Closed-form bounds for a benzenoid C₃₃H₁₉ radical of eight rings in the Hubbard model

The molecule is C₃₃H₁₉, with the SMILES [CH]1C=CC=C2C=C3C(=CC=C4C5=CC6=CC=CC7=CC=CC(=C76)C5=C5C=CC=CC5=C34)C=C12. Its 33 carbons, numbered in that order, have one π orbital each, and the 40 bonds are 1–2–…–23, 24–25–…–31, 32–33, 1–33, 5–33, 7–31, 8–32, 11–31, 12–24, 14–23, 18–23, 22–24 and 25–30. The Hamiltonian is H = −t Σ hᵢⱼ + U Σ nᵢ↑nᵢ↓, where hᵢⱼ = Σσ (c†ᵢσ cⱼσ + h.c.) hops along a bond. Here t = 1 and U = 3, so energies are in units of t.

We bracket E₀, the lowest energy of this finite lattice model with 33 π electrons, from the bond graph and its spectrum. Working figures are rounded, while bounds come from interval arithmetic.

Bounds are rounded outwards (lower ones down, upper ones up), and working figures to the nearest. Gaps and percentages come from the printed bounds.

The graph is bipartite, with the 17 atoms 1, 3, 5, 7, 9, 11, 13, 15, 17, 19, 21, 23, 24, 26, 28, 30 and 32 on one sublattice and 16 on the other, so by Lieb's theorem the ground state has spin 1/2. Its adjacency matrix A has one zero eigenvalue, and the others are ±x, where y = x² solves y¹⁶ − 40y¹⁵ + 719y¹⁴ − … + 5598 = 0. So x = 2.63157, 2.42807, 2.24766, 1.98552, 1.82539, 1.73590, 1.50722, 1.43683, 1.24185, 1.19466, 1.14373, 1, 0.92235, 0.80806, 0.74741 and 0.40452. Dropping the repulsion gives E₀ ≥ −2Σx ≥ −46.522.

Langer and Mattis's bound splits H − 24.75 by spin, into two copies of Tσ + 0.75Σsᵢ(nᵢσ − ½), where Tσ is one spin's hopping and sᵢ = 2nᵢ,−σ − 1 = ±1 is conserved. With s the diagonal matrix of those signs, each is at least −½tr√(A² + 0.5625 − 0.75(As + sA)). Changing sign on one sublattice reverses only the last term, so by concavity it can be dropped:
E₀ ≥ 24.75 − tr√(A² + 0.5625) ≈ 24.75 − 2(2.7364 + 2.5413 + 2.3695 + 2.1224 + 1.9735 + 1.8910 + 1.6835 + 1.6208 + 1.4508 + 1.4106 + 1.3677 + 1.2500 + 1.1888 + 1.1025 + 1.0588 + 0.8521) − 0.75 = −29.2394, and the certified bound is E₀ ≥ −29.240.

Counting closed walks avoids the eigenvalues. From tr A² = 80, Jensen's inequality gives E₀ ≥ 24.75 − 33√(80/33 + 0.5625) ≥ −32.282. The graph has 40 bonds, 61 two-bond paths, 95 three-bond paths, 14 three-armed stars and eight 6-cycles, so tr A⁴ = 2×40 + 4×61 = 324 and tr A⁶ = 2×40 + 12×61 + 6×95 + 12×14 + 12×8 = 1646. The Gauss rule with these moments of y = x² has nodes at the roots of 2146y² − 14199y + 13352, 1.1351 and 5.4814, with weights 23.2119 and 9.7881. It can only overestimate √(y + 0.5625), whose fourth derivative is negative, so E₀ ≥ −29.557, which recovers 90% of the 3.042 that Jensen lost.

For upper bounds, let the two spins fill the negative levels of −A with opposite staggered potentials ±Δ. At Δ = 0.8, with ω = √(x² + Δ²), each eigenvalue ±x contributes −x²/ω to the hopping energy and Δ/ω to the total staggered moment.

x | eigenvalues | ω | x²/ω | Δ/ω
2.63157 | 2 | 2.75048 | 2.51780 | 0.29086
2.42807 | 2 | 2.55647 | 2.30612 | 0.31293
2.24766 | 2 | 2.38579 | 2.11753 | 0.33532
1.98552 | 2 | 2.14063 | 1.84165 | 0.37372
1.82539 | 2 | 1.99300 | 1.67188 | 0.40140
1.73590 | 2 | 1.91137 | 1.57654 | 0.41855
1.50722 | 2 | 1.70637 | 1.33131 | 0.46883
1.43683 | 2 | 1.64453 | 1.25536 | 0.48646
1.24185 | 2 | 1.47722 | 1.04398 | 0.54156
1.19466 | 2 | 1.43778 | 0.99265 | 0.55641
1.14373 | 2 | 1.39575 | 0.93722 | 0.57317
1.00000 | 2 | 1.28062 | 0.78087 | 0.62470
0.92235 | 2 | 1.22095 | 0.69678 | 0.65523
0.80806 | 2 | 1.13708 | 0.57424 | 0.70356
0.74741 | 2 | 1.09482 | 0.51024 | 0.73071
0.40452 | 2 | 0.89646 | 0.18254 | 0.89240
0.00000 | 1 | 0.80000 | 0.00000 | 1.00000

The hopping energy is −40.67342, and the moment per atom is m = 0.537322. Each atom's double occupancy is (1 − mᵢ²)/4, and uneven moments only lower the total, so this spin-density wave's repulsion is at most 24.75(1 − m²) ≈ 17.60431, and E₀ ≤ −23.069. A self-consistent unrestricted determinant reaches −23.135, with |n↑ − n↓| = 0.63 (32), 0.62 (6, 13), 0.60 (9, 15, 17, 19), 0.59 (1, 4, 10, 21), 0.58 (26, 29), 0.57 (2, 3, 16), 0.56 (20, 27, 28), 0.50 (24), 0.49 (31), 0.48 (11), 0.47 (7, 12, 22, 25, 30) and 0.46 (5, 8, 14, 18, 23, 33) on the atoms in brackets.

A product of singlets puts the six-electron ground state on the hexagons {1, 2, 3, 4, 5, 33}, {7, 8, 9, 10, 11, 31}, {12, 13, 14, 22, 23, 24} and {25, 26, 27, 28, 29, 30} (at most −4.4333 each) and the two-electron one on 16–17, 18–19 and 20–21 (1.5 − √6.25 = −1.0000 each), and leaves one electron on each of atoms 6, 15 and 32. The other 13 bonds average to zero, so E₀ ≤ −20.733.

With the unrestricted determinant, −29.240 ≤ E₀ ≤ −23.135, a gap of 26% of that state's binding energy from separate atoms. Redoing the closed-form constructions at other U gives:

U | E₀ ≥ | ≤ spin-density wave | ≤ product of singlets | gap to the best of these
0.5 | −42.737 | −42.400 | −34.397 | 0.79%
1 | −39.367 | −38.279 | −31.089 | 2.8%
2 | −33.717 | −30.107 | −25.345 | 12%
4 | −25.655 | −18.307 | −17.160 | 40%
8 | −16.720 | −9.758 | −9.608 | 71%
16 | −9.450 | −4.968 | −4.979 | 90%